Exactly solvable pieces for the spin-1/2 Heisenberg model on a six-coordinated hexagonal net, J = (1/2, −1, 1)

Spins 1/2 sit on an infinite six-coordinated hexagonal net. Its 3D cell has six sites (A1 to A6), and A3(0,0,1) is A3 shifted by (0,0,1) cells. Each cell's 18 bonds form three symmetry classes:
class 1, J₁ = 1/2: A1–A3, A1–A3(0,0,1), A2–A5, A2–A5(0,0,−1), A4–A6, A4–A6(0,0,−1) (making chains)
class 2, J₂ = −1: A1–A6(1,0,0), A1–A6(1,0,−1), A2–A3(−1,−1,0), A2–A3(−1,−1,1), A4–A5(0,1,0), A4–A5(0,1,−1) (making chains)
class 3, J₃ = 1: A1–A2, A1–A4, A2–A4, A3–A5(0,0,−1), A3–A6(0,0,−1), A5–A6 (making triangles)
H = Σ J Sᵢ·Sⱼ counts each bond once, with ħ = 1. Bound the ground-state energy per site, e.

Decimal bounds are rounded outwards (lower ones down, upper ones up). Gaps and percentages come from the printed numbers.

Let cₖ be the mean of ⟨S·S⟩ over class k. The classes have 1, 1 and 1 bonds per site, so e = (1/2)c₁ − c₂ + c₃. An operator inequality on a small piece, averaged over its symmetry copies, constrains c₁, c₂ and c₃ in any state. Minimizing e under such constraints gives a lower bound. A piece's sites are numbered as listed, and a sum of spins shares its letter with its quantum number.

Single bonds allow −3/4 ≤ c₁, c₂, c₃ ≤ 1/4, so e ≥ −11/8, with the optimum c = (−3/4, 1/4, −3/4).

Stars.
(a) On the three-arm star {A1, A2, A3, A4}, K = S₂+S₃+S₄ and T = S₁+K give S₁·K = (1/2)T(T+1) − (1/2)K(K+1) − 3/8, with minimum −5/4 at (K, T) = (3/2, 1) (next −3/4 at (1/2, 0), then 1/4 at (1/2, 1)). Its bonds 1–3 (class 1) and 1–2, 1–4 (class 3) give c₁ + 2c₃ ≥ −5/4, which the last optimum's −9/4 violates.
By c₂ ≤ 1/4 and (a), e = (−c₂) + (1/2)(c₁ + 2c₃) ≥ −1/4 − 5/8 = −7/8, now at c = (−1/4, 1/4, −1/2).

Simplices.
(b) On the triangle {A1, A2, A4}, T = S₁+S₂+S₃ gives S₁·S₂ + S₁·S₃ + S₂·S₃ = (1/2)T(T+1) − 9/8, with minimum −3/4 at T = 1/2 (next 3/4 at 3/2). Its three bonds of class 3 give 3c₃ ≥ −3/4, which the last optimum's −3/2 violates.
The new optimum also rests on a piece of an earlier kind.
(c) On the four-arm star {A1, A2, A3, A4, A3(0,0,1)}, K = S₂+S₃+S₄+S₅ and T = S₁+K give S₁·K = (1/2)T(T+1) − (1/2)K(K+1) − 3/8, with minimum −3/2 at (K, T) = (2, 3/2) (next −1 at (1, 1/2), then 0 at (0, 1/2)). Its bonds 1–3, 1–5 (class 1) and 1–2, 1–4 (class 3) give 2c₁ + 2c₃ ≥ −3/2, which the last optimum's −3/2 just meets.
By c₂ ≤ 1/4, (c) and (b), e = (−c₂) + (1/4)(2c₁ + 2c₃) + (1/6)(3c₃) ≥ −1/4 − 3/8 − 1/8 = −3/4, now at c = (−1/2, 1/4, −1/4).

Complete multipartite pieces.
(d) On the square {A1, A5, A2, A3(0,0,1)} (opposite corners first), K = S₁+S₂, L = S₃+S₄ and T = K+L give K·L = (1/2)T(T+1) − (1/2)L(L+1) − (1/2)K(K+1), with minimum −2 at (K, L, T) = (1, 1, 0) (next −1 at (1, 1, 1)). Its bonds 1–4, 2–3 (class 1) and 1–3, 2–4 (class 3) give 2c₁ + 2c₃ ≥ −2, which the last optimum's −3/2 satisfies.
They gain nothing, as c = (−1/2, 1/4, −1/4) still satisfies both inequalities kept for these pieces. The other is 2c₁ + 2c₂ ≥ −2, from equal weights on the square {A1, A1(0,0,1), A3(0,0,1), A6(1,0,0)} (opposite corners first).

Pieces with weighted inner bonds.
(e) On the 5-site piece {A1, A3, A3(0,0,1), A2, A4}, K = S₄+S₅, L = S₂+S₃+K and T = S₁+L give 2S₁·L + S₄·S₅ = T(T+1) − L(L+1) + (1/2)K(K+1) − 3/2, with minimum −11/4 at (K, L, T) = (0, 1, 1/2) and (1, 2, 3/2) (next −7/4 at (1, 1, 1/2)). Its bonds 1–2, 1–3 (class 1) and 1–4, 1–5, 4–5 (class 3), counted with their weights, give 4c₁ + 5c₃ ≥ −11/4, which the last optimum's −13/4 violates.
By c₂ ≤ 1/4, (b) and (e), e = (−c₂) + (1/8)(3c₃) + (1/8)(4c₁ + 5c₃) ≥ −1/4 − 3/32 − 11/32 = −11/16, now at c = (−3/8, 1/4, −1/4).

Trial states give upper bounds.
Point the spins in a plane, with A1 at 0°, A2 at 120°, A3 at 135°, A4 at 240°, A5 at 255°, A6 at 15° in every cell. Then c₁ = (1/4)cos 135°, c₂ = (1/4)cos 15° and c₃ = (1/4)cos 120°, so e ≤ −0.4548.
Put A4 and A5 down and A1, A2, A3 and A6 up in every cell. Then 4 of 6, 0 of 6 and 4 of 6 bonds are antiparallel, so c = (−1/12, 1/4, −1/12) and e ≤ −3/8 = −0.375.
On each antiparallel bond, with i up and j down, now apply exp(−2iθ SˣᵢSʸⱼ), and write s = sin θ, u = cos θ. These gates commute, and a partner of spin S shortens a site's mean spin by u^(2S). Summing 2S over a site's partners gives m = 1 (A1, A3), 3 (A2, A6) and 4 (A4, A5). With g = uᵐ⁻¹, a gated bond's ⟨S·S⟩ is multiplied by gᵢgⱼ + s(gᵢ + gⱼ), and any other's by u^(2S) for each partner that its ends don't share:
  c₁ = (1/12)u² − (1/6)u⁵ − (1/6)su² − (1/6)su³
  c₂ = (1/6)u⁴ + (1/12)u⁸
  c₃ = (1/12)u² − (1/12)u³ − (1/12)u⁵ − (1/12)s − (1/12)su² − (1/6)su³
At s = 0.21, c ≈ (−0.13540, 0.22187, −0.13961) and e ≤ −0.4291.

Each row keeps the pieces above it, except in the last column. Gaps run from the exact fractions above to the −0.4548 of the coplanar state, relative to its magnitude.
pieces added | inequalities kept for these pieces (the strongest for each left side) | e ≥ | gap | e ≥ from these and single bonds
single bonds | 6 | −1.3750 | 202% | −1.3750
stars | 16 | −0.8750 | 92% | −0.8750
simplices | 1 | −0.7500 | 65% | −0.8750
complete multipartite pieces | 2 | −0.7500 | 65% | −1.1250
pieces with weighted inner bonds | 13 | −0.6875 | 51% | −0.7250
The last column also rests on:
  2c₁ + 5c₃ ≥ −9/4, from weights 2 (1–2, 1–3, 1–4) and 1 (3–4) on the tailed triangle {A1, A3, A2, A4}
  for simplices, e = (1/2)c₁ + (−c₂) + (1/3)(3c₃) ≥ −3/8 − 1/4 − 1/4 = −7/8
  for complete multipartite pieces, e = (−c₂) + (1/2)c₃ + (1/4)(2c₁ + 2c₃) ≥ −1/4 − 3/8 − 1/2 = −9/8
  for pieces with weighted inner bonds, e = (−c₂) + (3/20)(2c₁ + 5c₃) + (1/20)(4c₁ + 5c₃) ≥ −1/4 − 27/80 − 11/80 = −29/40
Of the inequalities kept in all rows together, 25 aren't printed above, as no bound in the table needs them.

So −0.6875 ≤ e ≤ −0.4548. The coplanar state, with c ≈ (−0.17678, 0.24148, −0.125), leaves slack 0.0085 in c₂ ≤ 1/4, 0.3750 in (b) and 1.4179 in (e). Multiplied by 1, 1/8 and 1/8, that is 4%, 20% and 76% of the gap of 0.2327. With e ≤ −0.4548, single bonds and the lettered inequalities force c₁ ≤ 0.091; c₂ ≥ 0.017; −0.250 ≤ c₃ ≤ 0.171.

Varying J₃ alone also uses:
  2c₁ ≥ −1, from equal weights on the two-arm star {A1, A3, A3(0,0,1)}
The bound is then a broken line:
J₃ | optimal c | e ≥
0 to 5/8 | (−1/2, 1/4, −3/20) | −1/2 − (3/20)J₃
5/8 to 2 | (−3/8, 1/4, −1/4) | −7/16 − (1/4)J₃